Model of an ion on its third red and first blue sidebands with a Kerr term: fourth level of a sector

A doublet (σz = ±1, σ₊ = σ₋† = |↑⟩⟨↓|) couples to an untruncated oscillator a. In units of a's quantum,
H = a†a + 2.5σz + 0.1a†²a² + 0.3(a³σ₊ + a†³σ₋) + 0.6(a†σ₊ + aσ₋).
Enclose the fourth-lowest eigenvalue E among the states that H connects to |0,↓⟩ (no quanta).

Bounds are rounded outwards (lower ones down, upper ones up). Gaps come from the printed numbers.

a³σ₊ annihilates |0,↓⟩, and a†σ₊ and a†³σ₋ alternately generate |0,↓⟩, |1,↑⟩, |4,↓⟩, |5,↑⟩, |8,↓⟩, …. In this chain d(n) = ⟨n|H|n⟩ and β(n) = ⟨n−1|H|n⟩², counting sites from 0.
|4j,↓⟩: d(2j) = 4j − 2.5 + 0.1(4j)(4j−1) = 1.6j² + 3.6j − 2.5, β(2j) = 0.09(4j)(4j−1)(4j−2).
|4j+1,↑⟩: d(2j+1) = (4j+1) + 2.5 + 0.1(4j+1)(4j) = 1.6j² + 4.4j + 3.5, β(2j+1) = 0.36(4j+1).
Thus d = −2.5, 3.5, 2.7, 9.5, 11.1, 18.7, 22.7, 31.1, … and β = 0, 0.36, 2.16, 1.8, 30.24, 3.24, 118.8, 4.68, ….

For any weight q > 0, a link can lower the energy by at most qψ(n)² + (β/q)ψ(n−1)², by a completed square. So H ≥ diag R, with R(n) = d(n) − q(n) − β(n+1)/q(n+1) and q(0) = 0. For the tail, q(2j) = 0.1(4j)(4j−1) and q(2j+1) = 0.1(4j+1) give
R(2j) = 1.6j² + 3.6j − 2.5 − 0.1(4j)(4j−1) − 3.6 = 4j − 6.1,
R(2j+1) = 1.6j² + 4.4j + 3.5 − 0.1(4j+1) − 0.9(4j+2) = 1.6j² + 0.4j + 1.6.
Beyond site 8, R(n) ≥ R(10) = 13.9 ≥ x = 5.25, so there the pivots of H − x, eliminated inwards by p(n) = d(n) − x − β(n+1)/p(n+1), are at least q(n). From q(9) = 1.7, rounding down:
p(8): 32.25 − 6.12/1.7 → 28.65
p(7): 25.85 − 302.4/28.65 → 15.295
p(6): 17.45 − 4.68/15.295 → 17.144
p(5): 13.45 − 118.8/17.144 → 6.52
p(4): 5.85 − 3.24/6.52 → 5.353
p(3): 4.25 − 30.24/5.353 → −1.4
p(2): −2.55 + 1.8/1.4 → −1.265
p(1): −1.75 + 2.16/1.265 → −0.043
p(0): −7.75 + 0.36/0.043 → 0.622
With three negative pivots, Sylvester's law of inertia allows at most three levels below x, so E ≥ 5.25.

Cutting the chain after site 8 can only raise each level (Ritz). At x = 5.252, rounding up:
p(8): 32.248 → 32.248
p(7): 25.848 − 302.4/32.248 → 16.471
p(6): 17.448 − 4.68/16.471 → 17.164
p(5): 13.448 − 118.8/17.164 → 6.527
p(4): 5.848 − 3.24/6.527 → 5.352
p(3): 4.248 − 30.24/5.352 → −1.402
p(2): −2.552 + 1.8/1.402 → −1.268
p(1): −1.752 + 2.16/1.268 → −0.048
p(0): −7.752 + 0.36/0.048 → −0.252
Four are negative, so E < 5.252.

Likewise, with more digits and enough sites to converge, for levels 1 to 5:
level | uncoupled | lower | upper
1 | −2.5 | −2.5639 | −2.5638
2 | 2.7 | 1.3656 | 1.3657
3 | 3.5 | 4.1279 | 4.1280
4 | 9.5 | 5.2513 | 5.2514
5 | 11.1 | 9.4585 | 9.4586
Levels 3 and 4 stay at least 1.12 apart.

Levels 3 to 5 have the mean spacing D ≈ 2.67. Each row is a separate certificate, whose pivots keep more digits than the worked ones.
last site kept | lower (pivots) | upper (chain cut there) | gap/D | time
3 | 1.90 (tail) | 9.77 | 2.9 | 6 ms
4 | 4.76 | 5.39 | 0.24 | 4 ms
6 | 5.209 | 5.254 | 0.017 | 5 ms
7 | 5.2508 | 5.2522 | 5.2e-4 | 4 ms
9 | 5.2513732 | 5.2513772 | 1.5e-6 | 4 ms
11 | 5.2513745818 | 5.2513745863 | 1.7e-9 | 6 ms
(tail): set by the least R further out.

The uncertified eigenvector's largest weights are 27% on |4,↓⟩, 26% on |8,↓⟩ and 25% on |5,↑⟩, with ⟨a†a⟩ ≈ 4.84 and ⟨σz⟩ ≈ −0.072.